Rydberg blockade on a 16-site patch of the triangular lattice, at detuning Δ = 3

16 atoms sit on a triangular grid of spacing 1 (dots are empty):
 .   .   1   2
   3   4   5   6
 7   8   9  10
  11  12  13  14
 .   .  15  16
A radius of 1.9 blockades 57 pairs. No such pair may be doubly excited. In units of half the Rabi frequency, H = −Σ σˣᵢ − Δk on the allowed configurations, where k counts excited atoms and Δ = 3. Bound the lowest energy E₀.

Bounds, including those on Hψ/ψ, ⟨k⟩ and the cliques' levels, are rounded outwards (lower ones down, upper ones up) unless marked ≈. Widths come from the printed bounds.

Keeping the blockade only inside the cliques {1,2,5,6}, {3,4,7,8}, {9,11,12,15}, {10,13,14,16} enlarges the space, which can only lower the energy. Each clique is then a superatom whose drive grows as √size, with lowest level −(3 + √(9 + 4×4))/2 = −4, so E₀ ≥ −4×4 = −16.

Off-diagonal elements are ≤ 0, so E₀ ≥ min Hψ/ψ for any ψ > 0 (Barta). The N(k) configurations with k excitations leave at most F(k) atoms free to be excited. Take ψ = 1ᵏ. Then Hψ/ψ (last column) is lowest for an excited set that leaves the most free:
k | N | such a set | its free atoms | F | −k − 3k − F ≥
0 | 1 | {} | {1…16} | 16 | −16
1 | 16 | {2} | {3,7,8,9,11…16} | 10 | −14
2 | 63 | {1,7} | {10,13,14,15,16} | 5 | −13
3 | 66 | {1,10,15} | {7,8} | 2 | −14
4 | 7 | {1,7,10,15} | {} | 0 | −16
So this ψ gives E₀ ≥ −16.00. From above, ψ = 5.5ᵏ weights the rows by N×30.25ᵏ, mostly k = 3 (23.6%) and k = 4 (75.7%). The unrounded weights give ⟨k⟩ ≥ 3.749, so E₀ ≤ −(3 + 2/5.5)⟨k⟩ ≤ −12.61.

Now let ψ be any function of k. Barta gives E₀ ≥ −14.5 if every ratio r(k) = ψ(k+1)/ψ(k) has F(k)r(k) ≤ 14.5 − 3k − k/r(k−1). Rounding each down:
  r(0) = 14.5/16 → 0.906
  r(1) = (14.5 − 3 − 1/0.906)/10 → 1.039
  r(2) = (14.5 − 6 − 2/1.039)/5 → 1.315
  r(3) = (14.5 − 9 − 3/1.315)/2 → 1.609
and finally 14.5 − 12 − 4/1.609 ≈ 0.014 ≥ 0. This is a tridiagonal eigenproblem with squared off-diagonals (k+1)F(k) = 16, 20, 15, 8. Rayleigh's upper bound replaces F(k) by its mean (k+1)N(k+1)/N(k), giving 16, 2²×63/16 ≈ 15.8, 3²×66/63 ≈ 9.43, 4²×7/66 ≈ 1.70.

Barta's and Rayleigh's bounds, each optimized separately, with parameters counted after symmetry and widths relative to the 1.5028 that driving provably gains below −12:
  ψ(k), from the two tridiagonal eigenvalues (4 parameters): [−14.4930, −12.8565], 109%
  a factor per excited atom (5 parameters): [−16.0000, −13.2314], 184%
  × a function of k (8 parameters): [−14.1203, −13.2330], 59%
  × a factor per free atom (13 parameters): [−13.7307, −13.3628], 24%
  × pair factors at distance 2 in the blockade graph (23 parameters): [−13.5243, −13.4976], 1.8%
  eigenvector (all 153 configurations): [−13.5029, −13.5028]

With 23 parameters, the ψ found by minimizing ⟨H⟩ has min Hψ/ψ ≈ −31.99, while Barta's best ψ has ⟨H⟩ ≈ −13.4845.

Eigenvectors also give E₀ ≥ −12.6236 at Δ = 2.75 and −14.4007 at 3.25. By concavity in Δ, the ground state's ⟨k⟩ lies between 4(13.5028 − 12.6236) = 3.5168 and 4(14.4007 − 13.5028) = 3.5916. So a measurement finds one of the 7 maximum independent sets with probability ≥ ⟨k⟩ − 3 ≥ 0.5168 (numerically 0.64).